9 repelling beads joined by 10 springs into two beads bridged by strands of 2, 3 and 5 springs

Classical beads a to i move in three dimensions. Each of the springs ab, ae, bc, bi, cd, de, df, fg, gh, hi has the energy r²/2, and each of the 36 pairs of beads adds 1/r, r being their distance. Springs can cross. Enclose the lowest energy E₀.

Bounds are rounded outwards (lower ones down, upper ones up), the best c down, and energies in other dimensions up. Gaps come from the printed bounds.

For any w > 0, 1/r ≥ m(w) − wr²/2 with m = (3/2)w^(1/3), and equality at w = 1/r³. Giving each pair a weight w leaves Σ m(w) plus a quadratic form in the positions, with the matrix Ω = L − L(w), where L is the springs' graph Laplacian and L(w) that of the weights. So Ω ⪰ 0 proves E₀ ≥ Σ m(w).

Equal weights. The degrees are 2, 3, 2, 3, 2, 2, 2, 2, 2, and det(λ − L) = λ(λ⁴ − 9λ³ + 26λ² − 28λ + 9)(λ⁴ − 11λ³ + 42λ² − 64λ + 31). Its lowest nonzero root, 0.5587, must cover the eigenvalue 9w of L(w), so w = 0.06207 (rounded down) and E₀ ≥ 21.38.

Paths. There are 10, 13, 11, 2 pairs at graph distances D = 1, 2, 3, 4. Try w = c/D³. By Cauchy–Schwarz a pair's r² is at most D times the sum of r² along a shortest path, so it loads each spring there by c/D², shared equally among such paths. The loads, divided by c, are
bi df: 1 + 3/4 + 5/9 + 1/16 = 2.3681
bc cd: 1 + 3/4 + 3/9 = 2.0833
ab de: 1 + 3/4 + 2/9 + 1/16 = 2.0347
fg hi: 1 + 2/4 + 4/9 + 1/16 = 2.0069
gh: 1 + 2/4 + 3/9 + 1/16 = 1.8958
ae: 1 + 2/4 + 2/9 + 1/16 = 1.7847
Loads up to 1 keep Ω ⪰ 0, so c ≈ 0.4223. The unrounded c gives m ≈ 1.1254, 0.5627, 0.3751, 0.2813 and E₀ ≥ 23.25. Testing Ω directly allows c = 0.5344, for 25.15.

Free weights. E is convex in the Gram matrix of the beads, so its minimum in 8 dimensions is easy to find, and its unrounded distances give the best w, here rounded down.
pairs | D | r | w | m
ab de | 1 | 1.343 | 0.412 | 1.1162
ae | 1 | 1.243 | 0.52 | 1.2062
bc cd | 1 | 1.279 | 0.477 | 1.1720
bi df | 1 | 1.430 | 0.341 | 1.0480
fg hi | 1 | 1.310 | 0.444 | 1.1443
gh | 1 | 1.281 | 0.475 | 1.1704
ac ce | 2 | 1.752 | 0.185 | 0.8547
ad be | 2 | 2.109 | 0.106 | 0.7099
ai ef | 2 | 2.648 | 0.0538 | 0.5663
bd | 2 | 2.128 | 0.103 | 0.7031
bh dg | 2 | 2.502 | 0.0638 | 0.5994
cf ci | 2 | 2.228 | 0.0904 | 0.6732
fh gi | 2 | 2.298 | 0.0823 | 0.6525
af ei | 3 | 3.236 | 0.0295 | 0.4635
ah eg | 3 | 3.574 | 0.0219 | 0.4197
bf di | 3 | 2.823 | 0.0444 | 0.5312
bg dh | 3 | 2.997 | 0.0371 | 0.5003
cg ch | 3 | 2.834 | 0.0439 | 0.5292
fi | 3 | 2.783 | 0.0463 | 0.5386
ag eh | 4 | 3.790 | 0.0183 | 0.3953
Ω has the diagonal 0.654, 1.416, 0.407, 1.416, 0.654, 0.868, 0.814, 0.814, 0.868, and exact elimination finds only the positive pivots 0.654, 0.887, 0.212, 0.296, 0.01, 0.146, 0.01, 0.007. So E₀ ≥ 26.369. Weights of 14 digits (<0.01 s) give 26.387048, and with the best of 150 descents in 3D,
26.387048 ≤ E₀ ≤ 26.387049.

Relative to the upper bound, the gap is 19% with equal weights, 12% with paths, 4.7% with the best c and under 0.0001% with free weights. The relaxed optimum spans 3 dimensions (numerically), with Σx² = 15.2, 7.73, 1.23 along its principal axes. The best energies found in 1D (32.4208) and in 2D (26.5151) obey the same bound.